Two-electron density-matrix bounds for HBSH⁺ with B–H1 at 1.7 Å, (8e, 8o)

The model geometry is planar Cs, with these bond lengths in Å: B–S 1.68; B–H1 1.19; S–H2 1.37. Angles: S–B–H1 180°, H2–S–B 88°. From there B–H1 is set to 1.7 Å, the pieces moving rigidly. H is the Coulomb Hamiltonian of 8 electrons in the 8 natural orbitals of a ¹A′ CASSCF/def2-SVP solution, with 7 inner orbitals (6 a′, 1 a″) kept full. This finite model is defined by its integrals in double precision, and its lower bounds say nothing about the continuum.

Orbitals (Cs labels; main atomic weights; outer means beyond the valence shells):
1 (a′): σ(S–H2); S 3p 55%, H2 1s 24%
2 (a″): π(B–S); S 3p 78%, B 2p 21%
3 (a′): σ(B–S); S 3p 63%, B 2s 16%
4 (a′): σ(B–H1); H1 1s 40%, B 2p 34%
5 (a′): σ*(B–H1); H1 1s 57%, B 2s 28%
6 (a″): π*(B–S); B 2p 62%, S 3p 21%, non-valence 17%
7 (a′): σ*(B–S); S 3p 29%, B 2p 29%, non-valence 19%
8 (a′): partly outer

The determinant Φ with occupations |22220000⟩ lies at −422.8484 hartree. E is H's lowest singlet eigenvalue, in millihartree (mEh) from there, and −E will be called the correlation energy. How closely does each positivity condition bound E, and what does it forbid?

Energy bounds are rounded outwards (lower ones down, upper ones up). The gaps and percentages that follow come from the printed numbers, and are rounded down where marked ≥.

⟨H⟩ is linear in the one- and two-electron density matrices (the moments), so its minimum under conditions that every state obeys is a lower bound, here certified in interval arithmetic. The minimizing moments are called the optimum. With annihilators a, occupations n = a†a and their total N, ⟨B†B⟩ ≥ 0 for any linear combination B of monomials aa (D), a†a† (Q) or a†a (G). For aaa (T1) or a†aa (T2), the three-electron terms cancel in ⟨B†B + BB†⟩ ≥ 0. The moments are spin-invariant, and obey the sum rules ⟨X(N − 8)⟩ = ⟨XS_z⟩ = 0 for X = 1 or a†a. So the 8 electrons form 10 singlet and 18 triplet pairs, as do the 8 holes. The 616 distinct moments fill blocks of these sizes.
operators | A′ | A″
D, Q, spin 0 | 24 | 12
D, Q, spin 1 | 16 | 12
G, spin 0 | 40 | 24
G, spin 1 | 40 | 24
T1, spin 1/2 | 94 | 74
T1, spin 3/2 | 26 | 30
T2, spin 1/2 | 288 | 224
T2, spin 3/2 | 120 | 104

H couples Φ by V = 149 mEh to a function with occupations |22202000⟩ that lies Δ = 754 above it, so those two alone reach about Δ/2 − √(V² + Δ²/4) = −28. Full CI (924 ¹A′ functions) gives a state Ψ with the leading weights |22220000⟩ 0.921, |22202000⟩ 0.032, |20220200⟩ 0.0083, |21120110⟩ 0.0074, |12120011⟩ 0.0045, |22020020⟩ 0.0043 and occupations 1.984, 1.965, 1.961, 1.928, 0.073, 0.041, 0.030, 0.020. Ψ proves E ≤ −92.831 and is numerically exact, so a lower bound's gap to that is its own slack. Among cheaper upper bounds, CISD (87 functions) gives −86.8, CISDT (299 functions) gives −87.5 and CISDTQ (625 functions) gives −92.636.

In the ladder, Pauli caps each spin orbital at one electron. An eigenvalue is the least value of a condition's mean square over B with coefficients of norm 1, and the last column has those below −10⁻⁵ of the next two conditions, at each optimum.
conditions | E ≥ | gap | gap over −E | seconds | eigenvalues
D | −2741 | 2648.169 | 2853% | 0.5 | Q −3.0, G −12
D+Pauli | −2038 | 1945.169 | 2095% | 0.6 | Q −1.0, G −6.0
DQ | −525 | 432.169 | 466% | 0.6 | G −1.9, T1 −0.33
DG | −108.99 | 16.159 | 17% | 0.8 | Q −0.040, T1 −0.033
DQG | −103.76 | 10.929 | 12% | 1 | T1 −0.011, T2 −0.014
DQG+T1 | −95.94 | 3.109 | 3.3% | 1.8 | T2 −0.0022
DQG+T2 | −93.121 | 0.290 | 0.31% | 9.1 | –
DQG+T1+T2 | −93.121 | 0.290 | 0.31% | 11 | –

D alone lets orbital 4 [σ(B–H1)] hold 3.57 electrons, and Pauli closes 27% of the D gap.

The D+Pauli optimum violates Q, for example on orbitals 1 [σ(S–H2)] and 4 [σ(B–H1)]. For B = a†₁↑a†₄↑, B†B = (1−n₁↑)(1−n₄↑) = 1 − n₁↑ − n₄↑ + n₁↑n₄↑ has the rounded mean 0.000 in Ψ, but −0.919 in that optimum. In all, Q closes 78% of the D+Pauli gap. Imposing this inequality alone gains next to nothing. All of Q on these 2 orbitals gives E ≥ −1751, or 19% of the gain from Q.

The DQ optimum violates G, for example on orbitals 1 [σ(S–H2)], 4 [σ(B–H1)], 5 [σ*(B–H1)] and 8 [partly outer]. Take B₁ = a†₄↑a₁↓ and B₂ = a†₅↑a₈↓.
rounded mean of | Ψ | DQ
B₁†B₁ = n₁↓(1−n₄↑) = n₁↓ − n₁↓n₄↑ | 0.036 | 0.133
B₂†B₂ = (1−n₅↑)n₈↓ = n₈↓ − n₅↑n₈↓ | 0.009 | −0.025
B₁†B₂ = a†₁↓a₄↑a†₅↑a₈↓ = a†₁↓a†₅↑a₈↓a₄↑ | 0.002 | −0.181
The last column's −0.025 for B₂ is already impossible, and the cross term makes it worse. For B = B₁ + B₂, ⟨B†B⟩ = 0.133 − 0.025 − 2×0.181 = −0.254, against 0.049 in Ψ. In all, G closes 97% of the DQ gap. Imposing this 2×2 block alone gives E ≥ −520, or 1.2% of the gain from G. All of G on these 4 orbitals gives E ≥ −491, or 8.1% of that gain.

The DG optimum violates Q, for example on orbitals 2 [π(B–S)] and 6 [π*(B–S)]. Take B₁ = a†₆↑a†₆↓ and B₂ = a†₂↑a†₂↓.
rounded mean of | Ψ | DG
B₁†B₁ = (1−n₆↑)(1−n₆↓) = 1 − n₆↑ − n₆↓ + n₆↑n₆↓ | 0.971 | 0.970
B₂†B₂ = (1−n₂↑)(1−n₂↓) = 1 − n₂↑ − n₂↓ + n₂↑n₂↓ | 0.010 | 0.005
B₁†B₂ = a₆↓a₆↑a†₂↑a†₂↓ = a†₂↑a†₂↓a₆↓a₆↑ | −0.094 | −0.111
In the last column the cross term's size exceeds the Cauchy–Schwarz limit √(0.970×0.005) = 0.070. For B = B₁ + 6B₂, ⟨B†B⟩ = 0.970 + 36×0.005 − 12×0.111 = −0.182, against 0.203 in Ψ. In all, Q closes 32% of the DG gap. Imposing this 2×2 block alone gives E ≥ −108.80, or 3.6% of the gain from Q. All of Q on these 2 orbitals gives E ≥ −108.80, or 3.6% of that gain.

The DQG optimum violates T1, for example on orbitals 4 [σ(B–H1)], 5 [σ*(B–H1)] and 7 [σ*(B–S)]. For B = a₇↑a₅↑a₄↑ (braces are anticommutators), {B†, B} = n₄↑n₅↑n₇↑ + (1−n₄↑)(1−n₅↑)(1−n₇↑) = 1 − n₄↑ − n₅↑ − n₇↑ + n₄↑n₅↑ + n₄↑n₇↑ + n₅↑n₇↑ has the rounded mean 0.000 in Ψ, but −0.002 in that optimum. In all, T1 closes 72% of the DQG gap. Imposing this inequality alone gives E ≥ −103.52, or 3.1% of the gain from T1. All of T1 on these 3 orbitals gives E ≥ −103.40, or 4.6% of that gain.

The DQG optimum violates T2, for example on orbitals 2 [π(B–S)], 4 [σ(B–H1)], 5 [σ*(B–H1)] and 6 [π*(B–S)]. Take B₁ = a†₄↓a₅↓a₂↑ and B₂ = a†₄↓a₆↓a₄↑.
rounded mean of | Ψ | DQG
{B₁†, B₁} = n₂↑(1−n₄↓)n₅↓ + (1−n₂↑)n₄↓(1−n₅↓) = n₄↓ − n₂↑n₄↓ + n₂↑n₅↓ − n₄↓n₅↓ | 0.0491 | 0.0476
{B₂†, B₂} = n₄↑(1−n₄↓)n₆↓ + (1−n₄↑)n₄↓(1−n₆↓) | 0.0019 | −0.0005
{B₁†, B₂} = [(1−n₄↓) + n₄↓]a†₂↑a†₅↓a₆↓a₄↑ = a†₂↑a†₅↓a₆↓a₄↑ | 0.0044 | 0.0102
The last column's −0.0005 for B₂ is already impossible, and the cross term makes it worse. For B = B₁ − 3B₂, ⟨B†B + BB†⟩ = 0.0476 − 9×0.0005 − 6×0.0102 = −0.0181, against 0.0398 in Ψ. In all, T2 closes 97% of the DQG gap. Imposing this 2×2 block alone gives E ≥ −103.60, or 1.5% of the gain from T2. All of T2 on these 4 orbitals gives E ≥ −103.06, or 6.6% of that gain.

The DQG+T1 optimum violates T2, for example on orbitals 3 [σ(B–S)], 5 [σ*(B–H1)], 6 [π*(B–S)] and 7 [σ*(B–S)]. Take B₁ = a†₆↓a₇↑a₆↑, B₂ = a†₃↓a₅↑a₃↑ and B₃ = a†₃↓a₇↑a₃↑, with {B₁†, B₂} = 0.
rounded mean of | Ψ | DQG+T1
{B₁†, B₁} = n₆↑(1−n₆↓)n₇↑ + (1−n₆↑)n₆↓(1−n₇↑) = n₆↓ − n₆↑n₆↓ + n₆↑n₇↑ − n₆↓n₇↑ | 0.00693 | 0.00757
{B₂†, B₂} = n₃↑(1−n₃↓)n₅↑ + (1−n₃↑)n₃↓(1−n₅↑) | 0.00716 | 0.00635
{B₃†, B₃} = n₃↑(1−n₃↓)n₇↑ + (1−n₃↑)n₃↓(1−n₇↑) | 0.00221 | 0.00115
{B₁†, B₃} = [n₇↑ + (1−n₇↑)]a†₃↓a†₆↑a₆↓a₃↑ = a†₃↓a†₆↑a₆↓a₃↑ | 0.00106 | 0.00142
{B₂†, B₃} = [n₃↑(1−n₃↓) − (1−n₃↑)n₃↓]a†₅↑a₇↑ = (n₃↑ − n₃↓)a†₅↑a₇↑ | −0.00240 | −0.00273
For B = B₁ − 2B₂ − 4B₃, the last column gives ⟨B†B + BB†⟩ = 0.00757 + 4×0.00635 + 16×0.00115 − 8×0.00142 − 16×0.00273 = −0.00367, against 0.02405 in Ψ. In all, T2 closes 91% of the DQG+T1 gap. Imposing this 3×3 block alone gains next to nothing. All of T2 on these 4 orbitals gives E ≥ −95.91, or 1.1% of the gain from T2.

The optima's moments, here and above, are uncertified. In this selection, n with no arrow counts both spins, and S is an orbital's spin.
rounded mean of | Ψ | DQG+T1+T2 | DQG+T1 | DQG | DQ
n₁ | 1.984 | 1.983 | 1.982 | 1.978 | 1.665
n₂ | 1.965 | 1.964 | 1.961 | 1.953 | 1.679
n₃ | 1.961 | 1.961 | 1.960 | 1.957 | 1.665
n₄ | 1.928 | 1.927 | 1.924 | 1.924 | 1.407
n₅ | 0.073 | 0.073 | 0.076 | 0.077 | 0.592
n₆ | 0.041 | 0.042 | 0.044 | 0.049 | 0.321
n₇ | 0.030 | 0.030 | 0.032 | 0.036 | 0.337
n₈ | 0.020 | 0.020 | 0.022 | 0.025 | 0.333
a†₅↑a†₅↓a₄↓a₄↑ | −0.179 | −0.179 | −0.180 | −0.183 | −0.059
a†₆↑a†₆↓a₂↓a₂↑ | −0.094 | −0.094 | −0.095 | −0.104 | −0.344
a†₇↑a†₇↓a₃↓a₃↑ | −0.068 | −0.068 | −0.073 | −0.073 | −0.232
S₂·S₆ | −0.010 | −0.010 | −0.011 | −0.010 | −0.017
S₃·S₇ | −0.009 | −0.009 | −0.009 | −0.007 | −0.015

So −93.121 ≤ E ≤ −92.831. CISD provably holds at least 86.8/103.76 ≥ 83.6% of the correlation energy by DQG, and 86.8/93.121 ≥ 93.2% by DQG+T1+T2.